Does a sum of classical squares stay positive?

(a) On the line, with [x, p] = i, let H be the Weyl-ordered operator with the symbol h = (4x² + p² − 3)² + (x²)². Prove or refute the claim H ≥ 0, and enclose E₀, the infimum of ⟨H⟩.
(b) As in (a), with h = (4x² + p² − 3)² + 4(x²)².

Bounds are rounded outwards (lower ones down, upper ones up). Gaps and percentages come from the rounded numbers as printed.

(a) Expanded, h = 17x⁴ + 8x²p² + p⁴ − 24x² − 6p² + 9. Weyl ordering turns x²p² into px²p − 1/2. So H = p⁴ + 8px²p − 6p² + 17x⁴ − 24x² + 5.

H is real, so take ψ real. Products are reduced by parts: ∫fψψ′ = −½∫f′ψ², ∫fψ′ψ″ = −½∫f′ψ′² and ∫fψψ″ = ∫(½f″ψ² − fψ′²).

The squares
  ‖ψ″ − 4x²ψ + 3ψ‖² = ⟨p⁴ + 8px²p − 6p² + 16x⁴ − 24x² + 1⟩
  ‖x²ψ‖² = ⟨x⁴⟩
add up to ⟨H − 4⟩, so E₀ ≥ 4.

Mixing xψ′ into the squares does better:
  ‖ψ″ + 4x²ψ + 4xψ′ + 2ψ‖² = ⟨p⁴ + 8px²p − 8p² + 16x⁴ − 32x² + 4⟩
  ‖x²ψ‖² = ⟨x⁴⟩
  2‖ψ′ + 2xψ‖² = ⟨2p² + 8x² − 4⟩
These add up to ⟨H − 5⟩, so E₀ ≥ 5.

The state e^(−x²) has ⟨p⁴⟩ = 3, ⟨px²p⟩ = 3/4, ⟨p²⟩ = 1, ⟨x⁴⟩ = 3/16 and ⟨x²⟩ = 1/4, so E₀ ≤ 3 + 6 − 6 + 51/16 − 6 + 5 = 83/16 < 5.188.

So 5.000 ≤ E₀ ≤ 5.188, a gap of 3.6% of |E₀|. Numerically (uncertified) E₀ ≈ 5.1816. On the same scale the lower bounds 4.000 and 5.000 miss it by 23% and 3.5%, and the upper by 0.12%. The claim holds here. It can fail: the symbol x²p² gives px²p − 1/2, whose infimum is −1/4.

(b) Expanded, h = 20x⁴ + 8x²p² + p⁴ − 24x² − 6p² + 9. So H = p⁴ + 8px²p − 6p² + 20x⁴ − 24x² + 5.

The squares
  ‖ψ″ − 4x²ψ + 3ψ‖² = ⟨p⁴ + 8px²p − 6p² + 16x⁴ − 24x² + 1⟩
  4‖x²ψ‖² = ⟨4x⁴⟩
add up to ⟨H − 4⟩, so E₀ ≥ 4.

Mixing xψ′ into the squares does better:
  ‖ψ″ + (447/100)x²ψ + (411/100)xψ′ + (54/25)ψ‖² = ⟨p⁴ + (79521/10000)px²p − (843/100)p² + (199809/10000)x⁴ − (358047/10000)x² + 591/125⟩
  (191/10000)‖x²ψ + (283/191)xψ′ − (152/191)ψ‖² = ⟨(80089/1910000)px²p + (191/10000)x⁴ − (1153/10000)x² + 1653/47750⟩
  (57/9550)‖xψ′ + (5/2)ψ‖² = ⟨(57/9550)px²p + 171/7640⟩
  (243/100)‖ψ′ + (538/243)xψ‖² = ⟨(243/100)p² + (72361/6075)x² − 269/50⟩
  (53/6075)‖xψ‖² = ⟨(53/6075)x²⟩
These add up to ⟨H − 1119/200⟩, so E₀ ≥ 1119/200 = 5.595.

The state e^(−7x²/6) has ⟨p⁴⟩ = 49/12, ⟨px²p⟩ = 3/4, ⟨p²⟩ = 7/6, ⟨x⁴⟩ = 27/196 and ⟨x²⟩ = 3/14, so E₀ ≤ 49/12 + 6 − 7 + 135/49 − 36/7 + 5 = 3349/588 < 5.696.

So 5.595 ≤ E₀ ≤ 5.696, a gap of 1.8% of |E₀|. Numerically (uncertified) E₀ ≈ 5.6687. On the same scale the lower bounds 4.000 and 5.595 miss it by 29% and 1.3%, and the upper by 0.48%. The claim holds here.